Free energy of the hard-core lattice gas on the bilayer kagome lattice

The infinite bilayer kagome lattice has sites A to F in each cell (x,y). The bonds are A–B, A–C, A–C(−1,0), A–E, A–E(0,−1), B–D, B–D(−1,0), B–F, B–F(0,−1), C–D, C–E, C–E(1,−1), D–F, D–F(1,−1), E–F and their translates, where a bare letter means cell 0. Each site holds n = 0 or 1 particles. The Boltzmann weight has a factor (1 − nᵢnⱼ) for each bond and (1/4)^nᵢ for each site. Z sums these weights on a box of N sites with free boundaries. Bound p = lim (ln Z)/N, which is −βf per site.

Bounds are rounded outwards (lower ones down, upper ones up). Gaps and percentages come from the printed numbers.

Give the states 0, 1 independent probabilities (1, 0) on A, B, C and F; (4/5, 1/5) on D and E, which breaks no exclusion. By Gibbs–Bogoliubov, p is at least any state's entropy plus its mean log weight, here 0.1668 + (1/15) ln(1/4), so p ≥ 0.0743.

Order the sites by y, then x, then letter, and write the weight as a product of one factor W per site, which depends on that site and on a few earlier ones, its shield. Summing over the last site turns its W into a number R(shield), and so on backwards, so each site multiplies Z by between min R and max R. Moving a positive factor from some sites in one W to their translates in another leaves p unchanged, and can make R more even. Each site is numbered 0, and its shield 1, 2, … is the first k of its list, but always includes those before the semicolon, with which it interacts.
A: C(−1,0), E(0,−1); E(1,−1), D(−1,0), F(0,−1), F(1,−1), E(−1,0), E(2,−1), F(−1,0), F(2,−1)
B: A, D(−1,0), F(0,−1); F(1,−1), E(1,−1), F(−1,0), F(2,−1), E(−1,0), E(2,−1), F(−2,0)
C: A, E(1,−1); B, F(1,−1), E(2,−1), F(2,−1), E(−1,0), F(−1,0), E(3,−1), F(3,−1)
D: C, B, F(1,−1); F(2,−1), A, E(1,−1), E(2,−1), F(−1,0), E(−1,0), F(3,−1)
E: C, A; D, B, E(−1,0), F(−1,0), E(2,−1), E(−2,0), E(1,−1), F(2,−1)
F: E, D, B; F(−1,0), E(−1,0), F(2,−1), F(−2,0), F(1,−1), E(2,−1), E(−2,0)
States that break an exclusion within the shield cannot occur, and are left out.

With nothing moved, only the sites that interact with site 0 matter.
A: With the exclusion already obeyed on 1–2, W = (1 − n₀n₁)(1 − n₀n₂) · (1/4)^n₀, so R(00) = 1 + 1/4 = 5/4, R(01) = R(10) = 1.
B: With the exclusion already obeyed on 2–3, W = (1 − n₀n₁)(1 − n₀n₂)(1 − n₀n₃) · (1/4)^n₀, so R(000) = 1 + 1/4 = 5/4, and otherwise R = 1.
C: W = (1 − n₀n₁)(1 − n₀n₂) · (1/4)^n₀, so R(00) = 1 + 1/4 = 5/4, R(01) = R(10) = R(11) = 1.
D: W = (1 − n₀n₁)(1 − n₀n₂)(1 − n₀n₃) · (1/4)^n₀, so R(000) = 1 + 1/4 = 5/4, and otherwise R = 1.
E: With the exclusion already obeyed on 1–2, W = (1 − n₀n₁)(1 − n₀n₂) · (1/4)^n₀, so R(00) = 1 + 1/4 = 5/4, R(01) = R(10) = 1.
F: With the exclusion already obeyed on 2–3, W = (1 − n₀n₁)(1 − n₀n₂)(1 − n₀n₃) · (1/4)^n₀, so R(000) = 1 + 1/4 = 5/4, and otherwise R = 1.
Hence 1 × 1 × 1 × 1 × 1 × 1 ≤ e^(6p) ≤ 5/4 × 5/4 × 5/4 × 5/4 × 5/4 × 5/4, and 0.000 ≤ p ≤ 0.224.

At k = 2, move factors from 1 of A to 0 of C; 2 of A to 0 of E; 2 of B to 0 of D; 3 of B to 0 of F; 2 of E to 0 of A; 1 of E to 0 of C; 3 of F to 0 of B; 2 of F to 0 of D and 1 of F to 0 of E.
A: With the exclusion already obeyed on 1–2, W = (1 − n₀n₁)(1 − n₀n₂) · (1/4)^n₀ · (6/5)^(−n₀ + n₁ + n₂), so R(00) = 1 + 5/24 = 29/24, R(01) = R(10) = 6/5.
B: With the exclusion already obeyed on 2–3, W = (1 − n₀n₁)(1 − n₀n₂)(1 − n₀n₃) · (1/4)^n₀ · (5/4)^(n₂ + n₃) · (9/10)^n₀, so R(000) = 1 + 9/40 = 49/40, R(100) = 1, and otherwise R = 5/4.
C: W = (1 − n₀n₁)(1 − n₀n₂) · (1/4)^n₀ · (5/6)^(2n₀), so R(00) = 1 + 25/144 = 169/144, R(01) = R(10) = R(11) = 1.
D: W = (1 − n₀n₁)(1 − n₀n₂)(1 − n₀n₃) · (1/4)^n₀ · (4/5)^n₀ · (9/10)^n₀, so R(000) = 1 + 9/50 = 59/50, and otherwise R = 1.
E: With the exclusion already obeyed on 1–2, W = (1 − n₀n₁)(1 − n₀n₂) · (1/4)^n₀ · (5/6)^(n₀ − n₁ − n₂) · (9/10)^n₀, so R(00) = 1 + 3/16 = 19/16, R(01) = R(10) = 6/5.
F: With the exclusion already obeyed on 2–3, W = (1 − n₀n₁)(1 − n₀n₂)(1 − n₀n₃) · (1/4)^n₀ · (4/5)^n₀ · (10/9)^(n₁ + n₂ + n₃), so R(000) = 1 + 1/5 = 6/5, R(001) = R(010) = R(100) = 10/9, R(101) = R(110) = 100/81.
Hence 6/5 × 1 × 1 × 1 × 19/16 × 10/9 ≤ e^(6p) ≤ 29/24 × 5/4 × 169/144 × 59/50 × 6/5 × 100/81, and 0.076 ≤ p ≤ 0.189.

Next, arbitrary moved factors are optimized for each side separately, the lower one by a local search. The upper bound is then the Markov entropy decomposition, which replaces the entropy per site by that of a site given its shield. Gaps are relative to Δ ≈ 0.159, the midpoint of the best bounds.
k | shield states | p ≥ | p ≤ | gap/Δ | time
2 | 30 | 0.155 | 0.172 | 11% | 0.2 s
3 | 37 | 0.155 | 0.167 | 7.5% | 0.2 s
4 | 66 | 0.1564 | 0.1618 | 3.4% | 0.3 s
5 | 102 | 0.1579 | 0.1593 | 0.88% | 0.3 s
6 | 161 | 0.15879 | 0.15914 | 0.22% | 0.3 s
7 | 303 | 0.15880 | 0.15899 | 0.12% | 0.6 s
8 | 531 | 0.158817 | 0.158910 | 0.058% | 1 s
9 | 849 | 0.158869 | 0.158905 | 0.023% | 3 s
10 | 1,404 | 0.158887 | 0.158902 | 0.0094% | 8 s

The Bethe approximation, 0.1600, lies 0.69% of Δ above the best upper bound. At k = 8, the upper bound is 0.224 with nothing moved, 0.1717 with one-site factors, 0.159034 with pairs, 0.158911 with triples and 0.158910 with four-site factors, as with all factors.

The local distribution that attains the k = 10 upper bound has, uncertified, ⟨nᵢ⟩ = 0.111, against 0.067 in the product state. With the weight (1/4)^(nᵢ) changed to w^(nᵢ), w = 25/101 gives p ≤ 0.157803 and w = 101/400 gives p ≤ 0.160008. As p is convex in ln w, with slope ⟨nᵢ⟩, chords to p ≥ 0.158887 prove 0.1089 ≤ ⟨nᵢ⟩ ≤ 0.1127, averaged over sites. For the entropy s = p − ⟨nᵢ⟩ ln(1/4) that means 0.3098 ≤ s ≤ 0.3152, out of ln 2 = 0.693.